Bounds on the spin states of a ligand-bridged ring of ions of spin 1, 1/2 and 1/2

The cluster has seven orbitals and 10 electrons, with model parameters in eV:
- ion A: orbitals d₁ and d₂ at ε = −11; U = 8, J = 1
- ligands L, M and P: orbital p at ε = 0; no interaction
- ions B and C: orbital d₁ at ε = −5; U = 8
Each atom has Σ εᵢnᵢ + U Σ nᵢ↑nᵢ↓, plus Kanamori's (U − 5J/2)nᵢnⱼ − 2J Sᵢ·Sⱼ + J(c†ᵢ↑c†ᵢ↓cⱼ↓cⱼ↑ + h.c.) for each pair of its orbitals. The hopping −t Σσ (c†ᵢσ cⱼσ + h.c.) has t = 1 for A(d₁)–L(p), B(d₁)–L(p), B(d₁)–M(p), C(d₁)–M(p), C(d₁)–P(p) and A(d₁)–P(p).

E(S) is this finite model's lowest energy with total spin S, measured from −27 eV, the rounded minimum without hopping. Which spin is lowest, and how much of the Hilbert space does a proof need?

Bounds are rounded outwards (lower ones down, upper ones up, after a tiny safety margin that can shift even round values). Unless stated otherwise, differences and percentages come from the printed numbers.

Write n(s) for an atom with n electrons and spin s. The atomic multiplets used below are
- A: 2(1) at −17; 2(0) at −15; 3(1/2) at −14
- L, M and P: 0 for any filling
- B and C: 1(1/2) at −5; 2(0) at −2

Sort the states of spin S into classes by the multiplet on each atom, merging classes that differ by a symmetry of the bond pattern. If a state's parts have lengths xₖ, then ⟨H⟩ ≥ Σ fₖxₖ² − 2Σ τₖₗxₖxₗ, where fₖ is class k's atomic energy and τₖₗ, for l < k, is the norm of the hopping between two classes. So this comparison matrix's lowest eigenvalue bounds E(S) from below. H also conserves the parity of the electron count in each of {A(d₁), L(p), B(d₁), M(p), C(d₁), P(p)} and A(d₂), so each parity sector can have its own matrix, and E(S) is at least the least of their bounds. Numerically a lowest state lies in (odd, odd) for S = 0, 1 and 2. There the matrix has 34 classes for S = 0, 34 classes for S = 1 and 12 classes for S = 2, of which the table lists the main ones.

class | A L B M C P | f | τ to earlier rows, S = 0 | τ to earlier rows, S = 1 | τ to earlier rows, S = 2 | x² at the bound, S = 1 | true weight
1 | 2(1) 2(0) 1(1/2) 2(0) 1(1/2) 2(0) | 0 | – | – | – | 0.481 | 0.619
2 | 2(0) 2(0) 1(1/2) 2(0) 1(1/2) 2(0) | 2 | – | – | no such state | 0.036 | <10⁻⁵
3 | 2(1) 2(0) 1(1/2) 2(0) 2(0) 1(1/2) | 3 | 1.41 to 1 | 1.41 to 1 | 1.41 to 1 | 0.093 | 0.093
4 | 2(1) 2(0) 2(0) 1(1/2) 1(1/2) 2(0) | 3 | 1.41 to 1 | 1.41 to 1 | 1.41 to 1 | 0.101 | 0.127
5 | 2(1) 2(0) 2(0) 2(0) 1(1/2) 1(1/2) | 3 | – | – | – | 0.008 | 0.002
6 | 3(1/2) 2(0) 1(1/2) 2(0) 1(1/2) 1(1/2) | 3 | 1.41 to 1, 1.41 to 2 | 1.41 to 1, 1.41 to 2 | 1.41 to 1 | 0.145 | 0.095
7 | 2(0) 2(0) 1(1/2) 2(0) 2(0) 1(1/2) | 5 | 1.41 to 2 | 1.41 to 2 | no such state | 0.007 | 0.0002
8 | 2(0) 2(0) 2(0) 1(1/2) 1(1/2) 2(0) | 5 | 1.41 to 2 | 1.41 to 2 | no such state | 0.006 | <10⁻⁵
9 | 2(1) 2(0) 2(0) 0(0) 2(0) 2(0) | 6 | no such state | 2.00 to 4 | no such state | 0.008 | 0.010
10 | 2(1) 2(0) 2(0) 1(1/2) 2(0) 1(1/2) | 6 | 1.00 to 3, 1.00 to 4, 1.00 to 5 | 1.00 to 3, 1.00 to 4, 1.00 to 5 | 1.00 to 3, 1.00 to 4, 1.00 to 5 | 0.012 | 0.009
11 | 3(1/2) 1(1/2) 2(0) 2(0) 1(1/2) 1(1/2) | 6 | 1.00 to 3, 1.00 to 5, 1.00 to 6, 1.00 to 7 | 1.00 to 3, 1.00 to 5, 1.00 to 6, 1.00 to 7 | 1.00 to 3, 1.00 to 5, 1.00 to 6 | 0.018 | 0.007
12 | 3(1/2) 2(0) 1(1/2) 1(1/2) 2(0) 1(1/2) | 6 | 1.00 to 4, 1.00 to 6, 1.00 to 8 | 1.00 to 4, 1.00 to 6, 1.00 to 8 | 1.00 to 4, 1.00 to 6 | 0.018 | 0.010
13 | 3(1/2) 2(0) 1(1/2) 2(0) 2(0) 0(0) | 6 | 1.22 to 3, 1.41 to 6, 0.707 to 7 | 1.22 to 3, 1.41 to 6, 0.707 to 7 | no such state | 0.017 | 0.005
14 | 3(1/2) 2(0) 2(0) 1(1/2) 1(1/2) 1(1/2) | 6 | 1.00 to 4, 1.00 to 6, 1.00 to 8 | 1.00 to 4, 1.00 to 6, 1.00 to 8 | 1.00 to 4, 1.00 to 6 | 0.014 | 0.010
the rest | … | … | … | … | … | 0.036 | 0.013

With their entries unrounded, the whole matrices' lowest eigenvalues are at least −1.9694, −2.0477 and −1.6056. Next, keep all states below a cut in f. Alone they give an upper bound. Keeping their coupling to the rest, whose own block is replaced by floors from its comparison matrix, gives a lower bound. For S = 1 the cuts keep 2, 4, 47, 144 and 195 of 210 states. The last row is a verified diagonalization, and the others took 0.8 s in all.

method | E(0) | E(1) | E(2)
classes by charge alone | ≥ −2.4417 | ≥ −2.4475 | ≥ −1.6250
classes by multiplet | ≥ −2.1857 | ≥ −2.2404 | ≥ −1.6250
classes by multiplet and parity | ≥ −1.9694 | ≥ −2.0477 | ≥ −1.6056
cut at 1 eV | [−1.970, 0.001] | [−2.048, 0.001] | [−1.606, 0.001]
cut at 3 eV | [−1.970, 0.001] | [−2.048, 0.001] | [−1.606, 0.001]
cut at 6 eV | [−1.970, −1.372] | [−2.019, −1.372] | [−1.606, −1.372]
cut at 10 eV | [−1.7392, −1.7308] | [−1.7412, −1.7330] | [−1.6056, −1.6055]
cut at 16 eV | [−1.7391, −1.7390] | [−1.7412, −1.7411] | [−1.6056, −1.6055]
all states | [−1.73906, −1.73905] | [−1.74113, −1.74112] | [−1.60556, −1.60555]

For S = 1 the multiplet bound in the sector shown misses the last row's upper end by 0.30658 eV, or 18% of |E(1)|, which measures the gain from hopping. Making the true state's couplings between classes all negative accounts for 2% of the unrounded slack; that part is interference around loops of classes. The ground state is a triplet, and the singlet is 2.06 to 2.08 meV higher. Given its upper bound, the rows down to the cut at 10 eV already exclude the other spins shown.

With every hopping scaled, the bound by multiplet and parity and a numerical eigenvector give these brackets.

factor | E(0) | E(1) | E(2) | width/|E(1)|
0.25 | [−0.1247, −0.1236] | [−0.1255, −0.1236] | [−0.12253, −0.12252] | 1.5%
0.5 | [−0.497, −0.479] | [−0.507, −0.479] | [−0.46506, −0.46505] | 5.8%
1.5 | [−4.210, −3.485] | [−4.360, −3.490] | [−3.09675, −3.09674] | 25%
2 | [−6.841, −5.515] | [−7.020, −5.522] | [−4.77201, −4.77200] | 27%